Casimir bounds for a Heisenberg magnet on an open chain of six sites

Site i has spin sᵢ and spin vector Sᵢ (ħ = 1). Enclose the lowest eigenvalue E₀ of
  (a) H = 3S₁·S₂ + 3S₂·S₃ + 2S₃·S₄ + 3S₄·S₅ + 3S₅·S₆, with spin 1/2 on sites 1, 3, 4 and 6; 3/2 on sites 2 and 5
  (b) H = S₁·S₂ + S₂·S₃ + S₃·S₄ + S₄·S₅ + S₅·S₆, with spin 3/2 on sites 1, 3, 4 and 6; 1/2 on sites 2 and 5
  (c) H = 2S₁·S₂ + 3S₂·S₃ + 3S₃·S₄ + 2S₄·S₅ + 3S₅·S₆, with all spins 1/2
  (d) H = S₁·S₂ + S₂·S₃ + S₃·S₄ + S₄·S₅ + S₅·S₆, with spin 1 on sites 1 and 6; 1/2 on sites 2, 3, 4 and 5

Bounds are rounded outwards (lower ones down, upper ones up). Percentages come from the rounded numbers as printed.

(a) Giving each term its own lowest eigenvalue, E₀ ≥ −33/2. Larger blocks can do better, and the addition of angular momenta solves some of them.

If the spins of two groups of sites add up to p ≥ q, the scalar product of their spin vectors is at least −q(p + 1). Allowing stars (a site with some of its neighbours), write H as the sum of the left sides in
  2S₁·S₂ ≥ −2·(1/2)·(5/2) = −5/2
  S₂·(S₁ + S₃) ≥ −1·(5/2) = −5/2
  2S₃·(S₂ + S₄) ≥ −2·(1/2)·3 = −3
  3S₅·(S₄ + S₆) ≥ −3·1·(5/2) = −15/2
The shared terms add up: 2 + 1 = 3 for S₁·S₂; 1 + 2 = 3 for S₂·S₃. So E₀ ≥ −31/2 = −15.5.

For an upper bound, take the state with
  S₂ and S₁ + S₃ (spin 1) coupled to spin 1/2 up, with scalar product −5/2 and ⟨S₁ᶻ⟩ = ⟨S₃ᶻ⟩ = −1/6, ⟨S₂ᶻ⟩ = 5/6
  S₅ and S₄ + S₆ (spin 1) coupled to spin 1/2 down, with scalar product −5/2 and ⟨S₄ᶻ⟩ = ⟨S₆ᶻ⟩ = 1/6, ⟨S₅ᶻ⟩ = −5/6
In a group of sites at its largest spin p, Sᵢ acts as sᵢ/p times the group's spin, and an inner bond gives sᵢsⱼ. The moments follow from a rule: if spins p and q are coupled to total spin S with Sᶻ = S, the first has the mean z component [S(S+1) + p(p+1) − q(q+1)]/(2S + 2). A bond between separate factors of the state gives ⟨Sᵢᶻ⟩⟨Sⱼᶻ⟩. This gives ⟨H⟩ = 3·(−5/4) + 3·(−5/4) + 2·(−1/6)·(1/6) + 3·(−5/4) + 3·(−5/4) = −271/18 ≤ −15.0555.

Hence −15.5 ≤ E₀ ≤ −15.0555, a gap of 3.0% of the trial energy's depth below the spectrum's mean (at 0). Numerically (uncertified) E₀ ≈ −15.2527, so the lower bound has 56% of the slack.

(b) Term by term, E₀ ≥ −35/4.

Allowing stars, write H as the sum of the left sides in
  S₃·S₄ ≥ −(3/2)·(5/2) = −15/4
  S₂·(S₁ + S₃) ≥ −(1/2)·4 = −2
  S₅·(S₄ + S₆) ≥ −2
So E₀ ≥ −31/4 = −7.75.

For an upper bound, take the state with
  S₁ and S₂ coupled to spin 1 up, with scalar product −5/4 and ⟨S₁ᶻ⟩ = 5/4, ⟨S₂ᶻ⟩ = −1/4
  S₃ + S₅ (spin 2) and S₄ + S₆ (spin 3) coupled to spin 1 down, with scalar product −8 and ⟨S₃ᶻ⟩ = 3/4, ⟨S₄ᶻ⟩ = ⟨S₆ᶻ⟩ = −1, ⟨S₅ᶻ⟩ = 1/4
This gives ⟨H⟩ = −5/4 + (−1/4)·(3/4) − 3 − 1 − 1 = −103/16 = −6.4375.

Hence −7.75 ≤ E₀ ≤ −6.4375, a gap of 20% of the trial energy's depth below the spectrum's mean (at 0). Numerically E₀ ≈ −7.2220, so the upper bound has 60% of the slack.

(c) Term by term, E₀ ≥ −39/4.

Allowing stars, write H as the sum of the left sides in
  2S₁·S₂ ≥ −2·(1/2)·(3/2) = −3/2
  S₅·S₆ ≥ −(1/2)·(3/2) = −3/4
  3S₃·(S₂ + S₄) ≥ −3·(1/2)·2 = −3
  2S₅·(S₄ + S₆) ≥ −2·(1/2)·2 = −2
Here 1 + 2 = 3 for S₅·S₆. So E₀ ≥ −29/4 = −7.25.

For an upper bound, take 4a − 2b − c, where a = (1,2)(3,4)(5,6), b = (1,4)(2,3)(5,6), c = (1,2)(3,6)(4,5) are products of singlets (↑↓ − ↓↑)/√2. Between two of them, Sᵢ·Sⱼ is −3/4 or 3/4 times the overlap if their bonds link i to j in an odd or even number of steps, and otherwise 0. So
  ⟨a|H|a⟩ = (3/4)(−2 − 3 − 3) = −6
  ⟨a|b⟩ = −1/2, ⟨a|H|b⟩ = (−3/8)(−2 − 3 − 3 − 3) = 33/8
  ⟨a|c⟩ = −1/2, ⟨a|H|c⟩ = (−3/8)(−2 − 3 − 2 − 3) = 15/4
  ⟨b|H|b⟩ = (3/4)(−3 − 3) = −9/2
  ⟨b|c⟩ = 1/4, ⟨b|H|c⟩ = (3/16)(−2 − 3 − 3 − 2 − 3) = −39/16
  ⟨c|H|c⟩ = (3/4)(−2 − 2) = −3
and ⟨H⟩ = [16·(−6) − 16·(33/8) − 8·(15/4) + 4·(−9/2) + 4·(−39/16) − 3]/[16 − 16·(−1/2) − 8·(−1/2) + 4 + 4·(1/4) + 1] = −891/136 ≤ −6.5514.

Hence −7.25 ≤ E₀ ≤ −6.5514, a gap of 11% of the trial energy's depth below the spectrum's mean (at 0). Numerically E₀ ≈ −6.5977, so the lower bound has 93% of the slack.

(d) Term by term, E₀ ≥ −17/4.

Allowing stars, write H as the sum of the left sides in
  S₃·S₄ ≥ −3/4
  S₂·(S₁ + S₃) ≥ −(1/2)·(5/2) = −5/4
  S₅·(S₄ + S₆) ≥ −5/4
So E₀ ≥ −13/4 = −3.25.

For an upper bound, take the state with
  S₁ and S₂ coupled to spin 1/2 up, with scalar product −1 and ⟨S₁ᶻ⟩ = 2/3, ⟨S₂ᶻ⟩ = −1/6
  S₅ and S₆ coupled to spin 1/2 up, with scalar product −1 and ⟨S₅ᶻ⟩ = −1/6, ⟨S₆ᶻ⟩ = 2/3
  the singlet S₃·S₄ = −3/4
This gives ⟨H⟩ = −1 − 3/4 − 1 = −11/4 = −2.75.

Hence −3.25 ≤ E₀ ≤ −2.75, a gap of 18% of the trial energy's depth below the spectrum's mean (at 0). Numerically E₀ ≈ −3.0027, so the upper bound has 51% of the slack.